Order of two Bloch levels at k = (0, 0, 1) in a body-centred tetragonal lattice with space group I4₁/a

A particle in the infinite continuum has H = −∇² + V, with

V = 0.4 C₁ + 0.4 C₂
C₁ = cos x cos z + sin y sin z
C₂ = sin(2x − y) sin z + cos(x + 2y) cos z

The coordinates are the phases bᵢ·r of the conventional cell's reciprocal basis, so ∇² = ∂x² + ∂y² + 0.75∂z², with energies in units of ħ²b₁²/2m. Reciprocal vectors G = (h, j, l) have integer entries with h + j + l even, and |G|² = h² + j² + 0.75l².

At Bloch vector k = (0, 0, 1), sector A is odd under (x, y, z) → (−y + π/2, x + π/2, −z + π/2). Sector B is even under (−x, −y, −z), and odd under (x, y + π, −z). Bound their lowest levels, E_A and E_B, and Δ = E_B − E_A.

Bounds are rounded outwards (lower ones down, upper ones up). Percentages, and bounds on Δ for this V, come from the printed numbers.

Term by term V ≥ −(0.4×2 + 0.4×2) = −1.6, and subdividing the cell proves V ≥ v = −0.812.

Sector A has symmetrized waves of kinetic energy 0.75, 1, 2.75, …, of which 13 are needed.

function | kinetic energy t | mean square
f₁ = cos z − sin z | 0.75 | 1
f₂ = cos x − sin y | 1 | 1
f₃ = sin(x + y) sin z + sin(x − y) cos z | 2.75 | 1/2
f₄ = sin(x + y) cos z + sin(x − y) sin z | 2.75 | 1/2
f₅ = cos x cos 2z + sin y cos 2z | 4 | 1/2
f₆ = cos x sin 2z − sin y sin 2z | 4 | 1/2
f₇ = cos 2x cos z + cos 2y sin z | 4.75 | 1/2
f₈ = cos 2x sin z + cos 2y cos z | 4.75 | 1/2
f₉ = sin(2x − y) − cos(x + 2y) | 5 | 1
f₁₀ = sin(2x − y) sin 2z − cos(x + 2y) sin 2z | 8 | 1/2
f₁₁ = sin(2x − y) cos 2z + cos(x + 2y) cos 2z | 8 | 1/2
f₁₂ = cos(2x + 2y) cos z − cos(2x − 2y) sin z | 8.75 | 1/2
f₁₃ = sin(3x − y) sin z − sin(x + 3y) cos z | 10.75 | 1/2

C₁f₁ = (1/2) f₂ + (1/2) f₅ − (1/2) f₆
C₂f₁ = −(1/2) f₉ + (1/2) f₁₀ + (1/2) f₁₁
Vf₁ = 0.2 f₂ + 0.2 f₅ − 0.2 f₆ − 0.2 f₉ + 0.2 f₁₀ + 0.2 f₁₁
C₁f₂ = (1/2) f₁ + (1/2) f₃ − (1/2) f₄ + (1/2) f₇
C₂f₂ = (1/2) f₄ + (1/2) f₈ + (1/2) f₁₂ + (1/2) f₁₃
Vf₂ = 0.2 f₁ + 0.2 f₃ + 0.2 f₇ + 0.2 f₈ + 0.2 f₁₂ + 0.2 f₁₃

So f₁ has energy θ = 0.75, and squared couplings (after normalization) w₂ = 0.2² = 0.04, w₅ = 0.2²/2 = 0.02, w₆ = 0.2²/2 = 0.02, w₉ = 0.2² = 0.04, w₁₀ = 0.2²/2 = 0.02 and w₁₁ = 0.2²/2 = 0.02. Orthogonal to f₁ and f₂, H ≥ t + v ≥ 2.75 − 0.812 = 1.938. So E = 0.606 is a lower bound if the Schur complement of H − E on f₁ and f₂ is nonnegative. Each other function lowers that by at most the product of its couplings over t + v − E, which leaves [[a, b], [b, c]], with
a = 0.144 − 0.04/2.582 − 0.04/3.582 − 0.04/6.582 ≥ 0.1112
c = 0.394 − 0.02/1.332 − 0.04/3.332 − 0.02/7.332 − 0.02/9.332 ≥ 0.3621
b = 0.2
As a > 0 and ac ≥ b², E_A ≥ 0.606. From above, f₁ + u f₂ has energy (0.75 + 0.4 u + u²)/(1 + u²), and u = −0.55 gives E_A ≤ 0.640.

Sector B starts at t = 1, 2.75, 2.75, …, of which 16 are needed.

function | t | mean square
g₁ = cos y | 1 | 1/2
g₂ = cos(x + y) cos z | 2.75 | 1/4
g₃ = cos(x − y) cos z | 2.75 | 1/4
g₄ = sin x sin 2z | 4 | 1/4
g₅ = cos y cos 2z | 4 | 1/4
g₆ = sin 2x sin z | 4.75 | 1/4
g₇ = sin 2y sin z | 4.75 | 1/4
g₈ = cos(2x + y) | 5 | 1/2
g₉ = cos(2x + y) cos 2z | 8 | 1/4
g₁₀ = sin(x + 2y) sin 2z | 8 | 1/4
g₁₁ = sin(x − 2y) sin 2z | 8 | 1/4
g₁₂ = sin(2x − 2y) sin z | 8.75 | 1/4
g₁₃ = cos(x + 3y) cos z | 10.75 | 1/4
g₁₄ = sin 3x sin 2z | 12 | 1/4
g₁₅ = cos(2x + 3y) | 13 | 1/2
g₁₆ = cos(2x + 3y) cos 2z | 16 | 1/4

C₁g₁ = (1/2) g₂ + (1/2) g₃ + (1/2) g₇
C₂g₁ = (1/2) g₂ + (1/2) g₆ + (1/2) g₁₂ + (1/2) g₁₃
Vg₁ = 0.4 g₂ + 0.2 g₃ + 0.2 g₆ + 0.2 g₇ + 0.2 g₁₂ + 0.2 g₁₃
C₁g₂ = (1/4) g₁ − (1/4) g₄ + (1/4) g₅ + (1/4) g₈ + (1/4) g₉ + (1/4) g₁₀
C₂g₂ = (1/4) g₁ + (1/4) g₅ + (1/4) g₁₁ + (1/4) g₁₄ + (1/4) g₁₅ + (1/4) g₁₆
Vg₂ = 0.2 g₁ − 0.1 g₄ + 0.2 g₅ + 0.1 g₈ + 0.1 g₉ + 0.1 g₁₀ + 0.1 g₁₁ + 0.1 g₁₄ + 0.1 g₁₅ + 0.1 g₁₆

Here θ = 1, and w₂ = 0.4²/2 = 0.08, w₃ = 0.2²/2 = 0.02, w₆ = 0.2²/2 = 0.02, w₇ = 0.2²/2 = 0.02, w₁₂ = 0.2²/2 = 0.02 and w₁₃ = 0.2²/2 = 0.02. Keeping g₁ and g₂, with E = 0.917 below 2.75 − 0.812:
a = 0.083 − 0.02/1.021 − 0.04/3.021 − 0.02/7.021 − 0.02/9.021 ≥ 0.0451
c = 0.9165 − 0.025/2.271 − 0.01/3.271 − 0.015/6.271 − 0.005/10.271 − 0.01/11.271 − 0.005/14.271 ≥ 0.8983
b = 0.2
As a > 0 and ac ≥ b², E_B ≥ 0.917. From above, g₁ + u g₂ has energy (1 + 0.4 u + 1.375 u²)/(1 + 0.5 u²), and u = −0.22 gives E_B ≤ 0.956.

So far 0.277 ≤ Δ ≤ 0.35, which already puts A lower. Now let P project on a sector's n functions of least kinetic energy, listed above or not. Ritz's upper bound ignores the rest. Schur's lower bound keeps the couplings to them, but lowers V to −0.812 among them. Aronszajn's lowers W = V + 0.812 ≥ 0 to WP(PWP)⁻¹PW, and also bounds the second level, which Temple's inequality needs.

sector | n | Ritz (upper) | Schur | Aronszajn | Temple | (upper − best lower)/splitting | time
A | 1 | 0.75 | 0.12 | 0.16 | −3.98 | 187% | 5 ms
A | 4 | 0.637 | 0.608 | 0.609 | 0.390 | 8.9% | 4 ms
A | 10 | 0.6190 | 0.6129 | 0.6130 | 0.5286 | 1.9% | 6 ms
A | 26 | 0.613503 | 0.613483 | 0.613483 | 0.612877 | 0.0063% | 7 ms
A | 63 | 0.61348449 | 0.61348406 | 0.61348406 | 0.61346193 | 0.00014% | 15 ms
B | 1 | 1.00 | 0.88 | 0.89 | 0.80 | 35% | 4 ms
B | 3 | 0.945 | 0.925 | 0.926 | 0.896 | 6.0% | 4 ms
B | 7 | 0.9342 | 0.9286 | 0.9287 | 0.9099 | 1.7% | 5 ms
B | 17 | 0.9314 | 0.9290 | 0.9290 | 0.9192 | 0.76% | 20 ms
B | 42 | 0.9291751 | 0.9291698 | 0.9291698 | 0.9291213 | 0.0017% | 11 ms

Hence 0.31568531 ≤ Δ ≤ 0.31569104, and A is lower. Among all the levels at this k (uncertified), E_A is shared by bands 1 and 2 and E_B is shared by bands 3 and 4.

First-order perturbation theory gives Δ = 0.25. Second order gives 0.75 − 0.04/0.25 − 0.04/3.25 − 0.04/4.25 − 0.04/7.25 ≈ 0.56276 for A, which is provably too low, by about 16% of |Δ|. For B it gives 1 − 0.1/1.75 − 0.04/3.75 − 0.02/7.75 − 0.02/9.75 ≈ 0.92756, which is provably too low, by about 0.51% of |Δ|.

With λV in place of V, the two unrounded second-order sums predict Δ ≈ 0.25 + 0.1148 λ².

λ | predicted | certified Δ
−1 | 0.365 | [0.315, 0.316]
0.25 | 0.257 | [0.256, 0.257]
0.5 | 0.279 | [0.273, 0.274]
1 | 0.365 | [0.315, 0.316]
2 | 0.709 | [0.373, 0.374]
4 | 2.09 | [0.371, 0.372]